Five strictly correlated electrons in a three-dimensional harmonic dot

In continuous three-dimensional space, five electrons have the angle-averaged density ρ of oscillator orbitals of unit length. By radial nodes and angular momentum, the occupations are 1 in (0, 0), 3 in (0, 1) and 1 in (0, 2). Pairs at distance d repel with w = exp(−d/2)/d. V is the least mean repulsion of any plan, a joint distribution of the 5 positions with density ρ.

Bounds on V are rounded outwards (lower ones down, upper ones up), and percentages come from the printed numbers unless stated otherwise.

A first bound uses only ∫r²ρ = 1·1.5 + 3·2.5 + 1·3.5 = 12.5. As Σ_{i<j} d² = 5Σ|r_i|² − |Σr_i|², the mean d² of the 10 pairs is at most (1/2)·12.5 = 6.25, and since w is falling and convex in d², V is at least 10 times w at that d²: V ≥ 1.14.

Upper bounds. The mean number N(r) within r is 1, 2, … at r = 1.03, 1.33, 1.60, 1.93. Cut ρ into 2000 thin shells of equal weight, deal them into 400 equally likely configurations, optimize each one's angles and rotate it at random. Placing electrons at N(r) = t, 1 + t, 2 + t, … for 0 < t < 1 gives V ≤ 1.46249, the zigzag t, 2 − t, 2 + t, 4 − t, 4 + t gives 1.43900, and annealing the deal gives 1.43336 (8 s).

Lower bounds. Suppose w ≥ g = u(r) + u(r′) + Σ_{l≤L} K_l(r, r′) P_l(cos θ) at all radii and mutual angles θ, where each kernel K_l is positive semidefinite. Summed over all pairs and self-pairs, its term is a sum of squared multipole moments, which average at least those of ρ (zero for l > 0). So V ≥ 4∫ρu + ½∬ρρK₀ − ½Σ∫ρK_l(r, r). A semidefinite program finds g in 18 radial splines, and interval arithmetic checks it everywhere, lowering it slightly where needed. Gaps to the best plan are relative to its repulsion:
L | unknowns | V ≥ | gap | time | g at r = r′ = 1.5
0 | 171 | 0.89546 | 38% | 5 s | 0.074
1 | 342 | 1.40235 | 2.2% | 7 s | 0.157 + 0.114 cos θ
2 | 513 | 1.43078 | 0.18% | 6 s | 0.181 + 0.146 cos θ + 0.039 P₂
3 | 684 | 1.43082 | 0.18% | 6 s | 0.181 + 0.146 cos θ + 0.040 P₂
4 | 855 | no gain | 0.18% | 8 s | 0.181 + 0.146 cos θ + 0.040 P₂
Terms of g under 0.0005 in size are left out.

So 1.43082 ≤ V ≤ 1.43336. What follows is uncertified. In the best plan, multipole fluctuations account for 29% of the unrounded gap (l = 2) and 3% (l = 3). The rest is any other l, w − g on the plan's pairs, and discretization.

The bound's derivative approximates the Kantorovich potential v = δV/δρ; a trap −v would balance the repulsion. The last three columns are averages over the best plan, for an electron at r and for the count within r:
r | N(r) | ρ | v − v(2.5) | outward force | distance to nearest neighbour | count's variance
0.61 | 0.20 | 0.22 | 0.776 | 0.40 | 1.8 | 0.16
0.87 | 0.60 | 0.22 | 0.659 | 0.47 | 1.8 | 0.24
1.1 | 1.21 | 0.20 | 0.549 | 0.48 | 1.9 | 0.18
1.2 | 1.54 | 0.19 | 0.501 | 0.47 | 1.9 | 0.47
1.3 | 1.89 | 0.17 | 0.454 | 0.46 | 1.9 | 0.59
1.5 | 2.63 | 0.13 | 0.362 | 0.43 | 2.0 | 0.38
1.6 | 2.99 | 0.11 | 0.318 | 0.44 | 2.0 | 0.14
1.7 | 3.33 | 0.090 | 0.275 | 0.43 | 1.9 | 0.24
1.9 | 3.91 | 0.057 | 0.194 | 0.39 | 1.9 | 0.08
2.1 | 4.35 | 0.033 | 0.121 | 0.35 | 2.1 | 0.23
2.5 | 4.82 | 0.0083 | 0 | 0.27 | 2.5 | 0.15

How closely the rounded series for g follow w at r = r′ = 1.5 (rounded and not yet lowered, they can slightly exceed it):
θ | w | L = 1 | L = 2 | L = 3
15° | 2.100 | 0.267 | 0.357 | 0.358
30° | 0.874 | 0.256 | 0.332 | 0.332
45° | 0.491 | 0.238 | 0.294 | 0.294
60° | 0.315 | 0.214 | 0.249 | 0.249
75° | 0.220 | 0.187 | 0.203 | 0.203
90° | 0.163 | 0.157 | 0.162 | 0.161
105° | 0.128 | 0.127 | 0.128 | 0.127
120° | 0.105 | 0.100 | 0.103 | 0.103
150° | 0.081 | 0.058 | 0.079 | 0.080
180° | 0.074 | 0.043 | 0.074 | 0.075

Each program's dual is a relaxed pair distribution. In any plan 5 + 2⟨Σ_{i<j} P_l(cos θ)⟩ is a mean square, but these distributions need to keep it nonnegative only for l ≤ L:
l | L = 1 | L = 2 | L = 3 | plan
1 | 0.2 | 0.1 | 0.1 | 0.1
2 | −2.9 | 0.3 | 0.3 | 0.4
3 | 11 | 5 | 5 | 6
4 | 8 | 11 | 11 | 9
5 | −0.7 | −0.1 | 0.1 | 3
6 | 5 | 6 | 6 | 5

Some of the plan's configurations, as radii and angles from the outermost, with their repulsion before rounding:
2.0 at 0°, 1.9 at 151°, 1.6 at 101°, 1.5 at 96°, 0.49 at 73°: repulsion 1.42
2.1 at 0°, 1.8 at 165°, 1.4 at 94°, 1.4 at 93°, 0.70 at 78°: repulsion 1.45
2.3 at 0°, 1.7 at 169°, 1.3 at 90°, 1.3 at 90°, 0.82 at 77°: repulsion 1.45
2.3 at 0°, 1.7 at 166°, 1.5 at 96°, 1.0 at 83°, 0.91 at 80°: repulsion 1.45
2.6 at 0°, 1.6 at 175°, 1.2 at 85°, 1.2 at 85°, 0.99 at 78°: repulsion 1.42